6 to 54 fermions held together by a Gaussian well

N identical fermions move in the three-dimensional continuum at zero total momentum, with H = Σpᵢ²/2m + Σv(rᵢⱼ) over all pairs and v(r) = −20 exp(−r²). Units are ħ = m = 1. They have three spin states. Bound the bottom E of the spectrum when these hold 2 + 2 + 2, 4 + 3 + 3, 8 + 8 + 8 or 18 + 18 + 18 particles.

Bounds are rounded outwards (lower ones down, upper ones up), with each boson energy in the summary rounded up. Gaps come from the printed numbers.

Pairs. At zero total momentum H is the sum over pairs of ap² + v with a = 2/N (Hall–Post), so an even pair is above that operator's lowest even level, and an odd pair above its lowest odd one (0 if there is none). Even pairs outnumber odd ones by at most Σ(column − row) over the Young diagram whose columns are the spin populations.
Stars. H is also half the sum, over each choice of a central particle, of the others moving independently around it in ap² + v with a = 1/(N − 1) (Lévy-Leblond). They must fill its levels by Pauli's rule. Let Fₙ be the sum of the lowest n states; labels such as 1p count the levels within a partial wave. A spin state with n particles then contributes [(N − n)Fₙ + nFₙ₋₁]/2.
Upper bounds come from determinants of oscillator orbitals, the lowest being exp(−r²/2s), filled in the order x, y, z, xx, xy, xz, yy, …. With Q quanta, their internal kinetic energy is (Q + (3/2)(N − 1))/2s, and their potential energy is a sum of Talmi integrals Iₖ, the means of v in the densities r²ᵏ exp(−r²/2s). As v is concave in r², any tangent α + λr² lies above it, and that solvable problem bounds E from the same side (envelope theory).

N = 2 + 2 + 2. At a = 1/3 the even and odd levels are at least −12.90 and −8.64. The diagram gives 3, so at least 6 of the 15 pairs are odd, and E ≥ 9 × (−12.90) + 6 × (−8.64) ≥ −168.0. At a = 1/5 the lowest states are at or above −14.39 (1s) and −10.92 (1p ×3), so E ≥ 6 F₂ + 3 F₁ = 6 × (−25.31) + 3 × (−14.39) ≥ −195.1. The determinant has Q = 3 and ⟨H⟩ = 5.25/s + (33/4)I₀ + (9/2)I₁ + (9/4)I₂. At s = 0.0833, I₀, I₁, … ≈ −15.873, −13.606, −11.663, so ⟨H⟩ ≈ 63.03 − 218.42 and E ≤ −155.3. The tangent at r = 0.564 has α ≈ −19.18 and λ ≈ 14.55, so E ≤ 15α + 10.5√(12λ) ≤ −148.9.

N = 4 + 3 + 3. At a = 1/5 the even and odd levels are at least −14.39 and −10.92. The diagram gives −3, so at least 24 of the 45 pairs are odd, and E ≥ 21 × (−14.39) + 24 × (−10.92) ≥ −564.3. At a = 1/9 the lowest states are at or above −15.74 (1s) and −13.05 (1p ×3), so E ≥ 3 F₄ + 9 F₃ + 3 F₂ = 3 × (−54.89) + 9 × (−41.84) + 3 × (−28.79) ≥ −627.6. The determinant has Q = 7 and ⟨H⟩ = 10.25/s + 17I₀ + 21I₁ + 7I₂. At s = 0.061, I₀, I₁, … ≈ −16.8283, −14.9985, −13.3676, so ⟨H⟩ ≈ 168.03 − 694.62 and E ≤ −526.5. The tangent at r = 0.509 has α ≈ −19.434 and λ ≈ 15.435, so E ≤ 45α + 20.5√(20λ) ≤ −514.3.

N = 8 + 8 + 8. At a = 1/12 the even and odd levels are at least −16.29 and −13.92. The diagram gives −60, so at least 168 of the 276 pairs are odd, and E ≥ 108 × (−16.29) + 168 × (−13.92) ≥ −4098. At a = 1/23 the lowest states are at or above −17.29 (1s), −15.54 (1p ×3), −13.90 (2s) and −13.83 (1d ×5), so E ≥ 24 F₈ + 12 F₇ = 24 × (−119.30) + 12 × (−105.47) ≥ −4129. The determinant has Q = 33 and ⟨H⟩ = 33.75/s + (1035/16)I₀ + (507/4)I₁ + (69/8)I₂ + (207/4)I₃ + (387/16)I₄. At s = 0.0379, I₀, I₁, … ≈ −17.92, −16.66, −15.49, −14.40, −13.38, so ⟨H⟩ ≈ 891 − 4473 and E ≤ −3582. The tangent at r = 0.458 has α ≈ −19.62 and λ ≈ 16.22, so E ≤ 276α + 67.5√(48λ) ≤ −3531.

N = 18 + 18 + 18. At a = 1/27 the even and odd levels are at least −17.49 and −15.87. The diagram gives −405, so at least 918 of the 1431 pairs are odd, and E ≥ 513 × (−17.49) + 918 × (−15.87) ≥ −23542. At a = 1/53 the lowest states are at or above −18.20 (1s), −17.02 (1p ×3), −15.88 (2s), −15.86 (1d ×5), −14.76 (2p ×3) and −14.72 (1f ×7), so E ≥ 54 F₁₈ + 27 F₁₇ = 54 × (−282.32) + 27 × (−267.60) ≥ −22471. The determinant has Q = 117 and ⟨H⟩ = 98.25/s + ⟨V⟩. At s = 0.0246, ⟨H⟩ ≈ 3993.9 − 24042.8 and E ≤ −20048. The tangent at r = 0.417 has α ≈ −19.7305 and λ ≈ 16.8078, so E ≤ 1431α + 196.5√(108λ) ≤ −19862.

Summary. The first bound puts every pair in the even level. The gap is between the best lower bound and the upper one, relative to the size of the lower bound.
N | no Pauli rule | parity | stars | upper bound | gap
2 + 2 + 2 | −193.5 | −168.0 | −195.1 | −155.3 | 7.6% (parity)
4 + 3 + 3 | −647.6 | −564.3 | −627.6 | −526.5 | 6.7% (parity)
8 + 8 + 8 | −4497 | −4098 | −4129 | −3582 | 13% (parity)
18 + 18 + 18 | −25029 | −23542 | −22471 | −20048 | 11% (stars)
Subtracting the energy of a Gaussian state of as many bosons proves that antisymmetry costs at least −168.0 + 193.2 = 25.2 for N = 6, −564.3 + 647.0 = 82.7 for N = 10, −4098 + 4494 = 396 for N = 24 and −22471 + 25024 = 2553 for N = 54.